A moment bootstrap for the Hubbard model on the square lattice with diagonal bonds at n = 3/4

Spin-½ electrons move on an infinite two-dimensional lattice. The bond vectors, in the lattice basis, are of two types:
  α (sides): (1,0), (0,1), with t = 1
  β (diagonals): (1,1), (1,−1), with t = −0.5
Each site has eight bonds.

  H = −Σ_bonds t T_ij + Σ_sites U d_i,

with T_ij = Σ_σ (c†_iσ c_jσ + h.c.), n_i = n_i↑ + n_i↓ and d_i = n_i↑ n_i↓. Here U = 8. There are n = 3/4 electrons per site, and e is the ground-state energy per site. Which families of operators raise the lower bound on e most?

Bounds on e are rounded outwards (lower ones down, upper ones up). Gaps and percentages come from the rounded bounds.

For any operators O_a, the matrix ⟨O_a† O_b⟩ is positive semidefinite. The expectation values (moments) of a ground state averaged over the symmetries of H obey this. So the least energy of all symmetric moments that do, and that have the given density, is a lower bound, which a sum of squares certifies. Sites are named by position, so 10 is the site at (1,0). The equation of motion
  [c↑(11), H] = 0.5 [c↑(00) + c↑(02) + c↑(20) + c↑(22)] − [c↑(01) + c↑(10) + c↑(12) + c↑(21)] + 8 n↓(11) c↑(11)
suggests which O to try.

Positive density matrices on single bonds, kept throughout, give e ≥ −3.6623. At that optimum the amplitudes g = ⟨c†_i↑ c_j↑⟩ around a site have Σg² = 8 × 0.36218² ≈ 1.049, above Pauli's limit ⟨n↑⟩(1 − ⟨n↑⟩) = 0.375 × 0.625 ≈ 0.234. Operators are taken from windows: those of radius 0 to 3, counted in bonds, around the sites 00 01 10 hold 3, 15, 35 and 63 sites. Taking as O every c_i and c†_i in the largest window gives −1.4093. That optimum has Σg² = 4 × 0.1688² + 4 × 0.0185² ≈ 0.115. The site is empty, spin up, spin down or doubly occupied with probabilities 0.252, 0.373, 0.373 and 0.002, for which Cauchy–Schwarz allows 0.373(√0.252 + √0.002)² ≈ 0.111, so no state has these moments. Adding b_iσ = (2n_i,−σ − 1)c_iσ gives −1.2069. With windows of radius 0, 1, 2 and 3 this bound is −2.0238, −1.2608, −1.2195 and −1.2069.

Upper bounds come from trial states. Uncorrelated sites, filled at random so as to minimize just the on-site terms, have energy 0. A Hartree–Fock state (local spins up to 0.38, a net spin of 0.37 per site) gives e ≤ −0.8533. Separate strips holding 3/4 of the bonds, in matrix-product states of bond dimension 120, give e ≤ −0.8095. A gap is the distance from a lower bound to −0.8533, relative to the energy 0.8533 gained over the uncorrelated sites.

Each round now tries every remaining family and keeps the best. One-site operators fill the window of radius 1, and the others that of radius 0, which has 3 bonds. Here a pair i, j is a bond; a triple i, j, k is any three connected sites; ñ_i = n_i − 1; S is the spin. Adjoints and all spin components are included. The 4-site ρ is the density matrix of the sites 00 01 10 11. A ground state also has ⟨[H, O]⟩ = 0, which is tried for number-conserving O of low degree whose equation needs no new moments. Each entry is the rise of the rounded lower bound, in percent of the distance 0.3536 from −1.2069 to the upper bound, and 0 stands for anything under 0.05.
family | new moments at first | round 1 | round 2 | round 3 | round 4 | round 5
{n_i, n_i², S_i, c†_i c_j} | 60 | 0 | 0.1 | 0.1 | 0.1 | 0
{c_i c_i, c_i c_j} | 21 | 0 | 0 | 0 | 0 | 0
ñ_i c_j | 145 | 3.4 | 1.0 | 0.9 | 0.6 | kept
S_i c_j | 146 | 16.7 | kept | kept | kept | kept
c†_i c_j c_j | 148 | 0 | 0.1 | 0 | 0 | 0.1
S_i S_j | 2 | 0 | 0 | 0 | 0 | 0
ñ_i ñ_j | 2 | 0 | 0 | 0 | 0 | 0
{c†_i b_j, b†_i b_j} | 26 | 0 | 0 | 0 | 0 | 0
S_i b_j | 146 | 9.9 | 4.1 | kept | kept | kept
ñ_i b_j | 145 | 3.5 | 0.1 | 0.7 | 0.5 | 0.3
c†_i c_j c_k | 370 | 0 | 0.4 | 0.1 | 0 | 0.1
c_i c_j c_k | 3 | 0 | 0 | 0 | 0 | 0
4-site ρ | 157 | 3.1 | 0.9 | 1.2 | kept | kept
⟨[H, O]⟩ = 0 | 0 | no equations | no equations | no equations | no equations | no equations
Once S_i b_j is in, the gain from ñ_i b_j grows from 0.1% to 0.7%. Most of what ñ_i b_j offered in round 1 is also supplied by S_i c_j.

In the ladder each row adds to those above it. The last columns are some uncertified means at one optimum. Sums and limits use their unrounded values.
added | moments | largest matrix | seconds for this solve alone | lower bound | gap | d_i | T_ij on α | T_ij on β | S_i·S_j on α | S_i·S_j on β | Σg² | its Cauchy–Schwarz limit
bonds only | 18 | 4 | <0.1 | −3.6623 | 329% | 0.085 | 1.449 | −1.449 | −0.247 | −0.247 | 1.049 | 0.220
c_i | 51 | 63 | 0.1 | −1.4093 | 65% | 0.002 | 0.675 | −0.074 | −0.372 | −0.150 | 0.115 | 0.111
b_i | 117 | 126 | 0.6 | −1.2069 | 41% | 0.003 | 0.543 | −0.144 | −0.201 | −0.197 | 0.079 | 0.116
S_i c_j | 263 | 132 | 1 | −1.1480 | 35% | 0.006 | 0.533 | −0.133 | −0.026 | 0.002 | 0.075 | 0.126
S_i b_j | 404 | 138 | 1 | −1.1336 | 33% | 0.009 | 0.536 | −0.132 | −0.029 | 0.012 | 0.076 | 0.133
4-site ρ | 543 | 138 | 2 | −1.1292 | 32% | 0.009 | 0.535 | −0.131 | −0.022 | 0.008 | 0.076 | 0.133
ñ_i c_j | 680 | 144 | 2 | −1.1272 | 32% | 0.009 | 0.533 | −0.135 | −0.019 | 0.014 | 0.075 | 0.134
ñ_i b_j | 812 | 150 | 3 | −1.1263 | 32% | 0.009 | 0.532 | −0.137 | −0.018 | 0.013 | 0.075 | 0.134
all the others at once | 1422 | 162 | 7 | −1.1230 | 32% | 0.010 | 0.533 | −0.140 | −0.013 | 0.017 | 0.076 | 0.136
A spin with eight neighbours has Σ_j S_i·S_j ≥ −2.5. In the row 'c_i', a site holds a spin with probability 0.746, which allows −1.865, yet the sum is −2.088. The later rows respect this to 0.01.

From the bound −1.1263 after round 5, leaving out c_i costs 0.2756; b_i costs 0.1408; S_i c_j costs 0.0315; S_i b_j costs 0.0145; 4-site ρ costs 0.0020; ñ_i c_j costs 0.0013; ñ_i b_j costs 0.0009.

The gap 0.2697 of the best bound splits among the terms of H by the difference of their uncertified means:
term | coefficient per site | mean in the bound | in the best trial state | part of the gap
d_i | 8 | 0.0103 | 0.0000 | −0.082
T_ij on α bonds | −2 | 0.5325 | 0.3272 | 0.411
T_ij on β bonds | 1 | −0.1402 | −0.1989 | −0.059

Result: −1.1230 ≤ e ≤ −0.8533, a gap of 32%.